12 repelling beads joined by 15 springs

Classical beads a to l move in a plane. Each of the springs ab, bc, cd, cf, ci, de, dl, ef, el, fg, fi, gh, ij, il, jk has the energy r²/2, and each of the 66 pairs of beads adds 1/r, r being their distance. Springs can cross. Enclose the lowest energy E₀.

Bounds are rounded outwards (lower ones down, upper ones up), the best c down, and energies in other dimensions up. Unless stated otherwise, gaps come from the printed bounds, and shares of the gap are rounded so that they add up.

For any w > 0, 1/r ≥ m(w) − wr²/2 with m = (3/2)w^(1/3), and equality at w = 1/r³. Giving each pair a weight w leaves Σ m(w) plus a quadratic form in the positions, with the matrix Ω = L − L(w), where L is the springs' graph Laplacian and L(w) that of the weights. So Ω ⪰ 0 proves E₀ ≥ Σ m(w).

Equal weights. The degrees are 1, 2, 4, 3, 3, 4, 2, 1, 4, 2, 1, 3, and det(λ − L) = λ(λ − 2)(λ² − 4λ + 2)(λ⁴ − 12λ³ + 46λ² − 61λ + 15)². Its lowest nonzero root, 0.3146, must cover the eigenvalue 12w of L(w), so w = 0.02621 (rounded down) and E₀ ≥ 29.40.

Paths. There are 15, 18, 18, 12, 3 pairs at graph distances D = 1, 2, 3, 4, 5. Try w = c/D³. By Cauchy–Schwarz a pair's r² is at most D times the sum of r² along a shortest path, so it loads each spring there by c/D², shared equally among such paths. The loads, divided by c, are
bc fg ij: 1 + 4/4 + 7/9 + 6/16 + 2/25 = 3.2328
cf ci fi: 1 + 3/4 + 4/9 + 3/16 + 1/25 = 2.4219
cd ef il: 1 + 3/4 + 3/9 + 2/16 = 2.2083
ab gh jk: 1 + 1/4 + 3/9 + 4/16 + 2/25 = 1.9133
de dl el: 1 + 1/4 + 1/9 + 1/16 = 1.4236
Loads up to 1 keep Ω ⪰ 0, so c ≈ 0.3093. The unrounded c gives m ≈ 1.0145, 0.5072, 0.3382, 0.2536, 0.2029 and E₀ ≥ 34.08. Testing Ω directly allows c = 0.421, for 37.77.

Free weights. E is convex in the Gram matrix of the beads, so its minimum in 11 dimensions is easy to find, and its unrounded distances give the best w, here rounded down.
pairs | D | r | w | m | r in 2D
ab gh jk | 1 | 1.211 | 0.563 | 1.2386 | 1.21
bc fg ij | 1 | 1.615 | 0.237 | 0.9283 | 1.61–1.64
cd ef il | 1 | 1.332 | 0.422 | 1.1251 | 1.35–1.38
cf ci fi | 1 | 1.401 | 0.363 | 1.0700 | 1.24–1.87
de dl el | 1 | 1.092 | 0.767 | 1.3731 | 0.95–1.19
ac fh ik | 2 | 2.826 | 0.0443 | 0.5308 | 2.82–2.85
bd eg jl | 2 | 2.543 | 0.0607 | 0.5895 | 2.39–2.99
bf bi cg cj fj gi | 2 | 2.868 | 0.0423 | 0.5226 | 2.59–3.51
ce cl df di ei fl | 2 | 1.818 | 0.166 | 0.8244 | 1.10–2.20
ad eh kl | 3 | 3.653 | 0.0205 | 0.4105 | 3.45–4.20
af ai ch ck fk hi | 3 | 4.045 | 0.0151 | 0.3708 | 3.75–4.72
be bl dg dj ej gl | 3 | 3.293 | 0.0279 | 0.4549 | 2.64–3.77
bg bj gj | 3 | 4.008 | 0.0155 | 0.3740 | 3.52–5.15
ae al dh dk ek hl | 4 | 4.458 | 0.0112 | 0.3356 | 3.83–4.97
ag aj bh bk gk hj | 4 | 5.043 | 0.00779 | 0.2974 | 4.43–6.36
ah ak hk | 5 | 5.979 | 0.00467 | 0.2507 | 5.25–7.57
Ω has the diagonal 0.295, 0.952, 2.124, 0.553, 0.553, 2.124, 0.952, 0.295, 2.124, 0.952, 0.295, 0.553, and exact elimination finds only the positive pivots 0.295, 0.304, 0.519, 0.257, 0.397, 1.11, 0.598, 0.002, 0.191, 0.08, 0.001. So E₀ ≥ 40.50. Weights of 14 digits (0.01 s) give 40.52, and with the best of 150 descents in 2D,
40.52 ≤ E₀ ≤ 41.53.

Relative to the upper bound, the gap is 29% with equal weights, 18% with paths, 9.1% with the best c and 2.4% with free weights. The relaxed optimum spans 3 dimensions (numerically), with Σx² = 27.5, 27.5, 9.21 along its principal axes. The trial has Σx² = 44.4, 22.3. Of the gap, from unrounded values, 2.5% is the quadratic form Ω, and the tangents lose 97.5%, led by the rows of ce (45.7%), cf (13.4%) and de (6.4%). The best energies found in 1D (52.81) and in 3D (40.53) obey the same bound.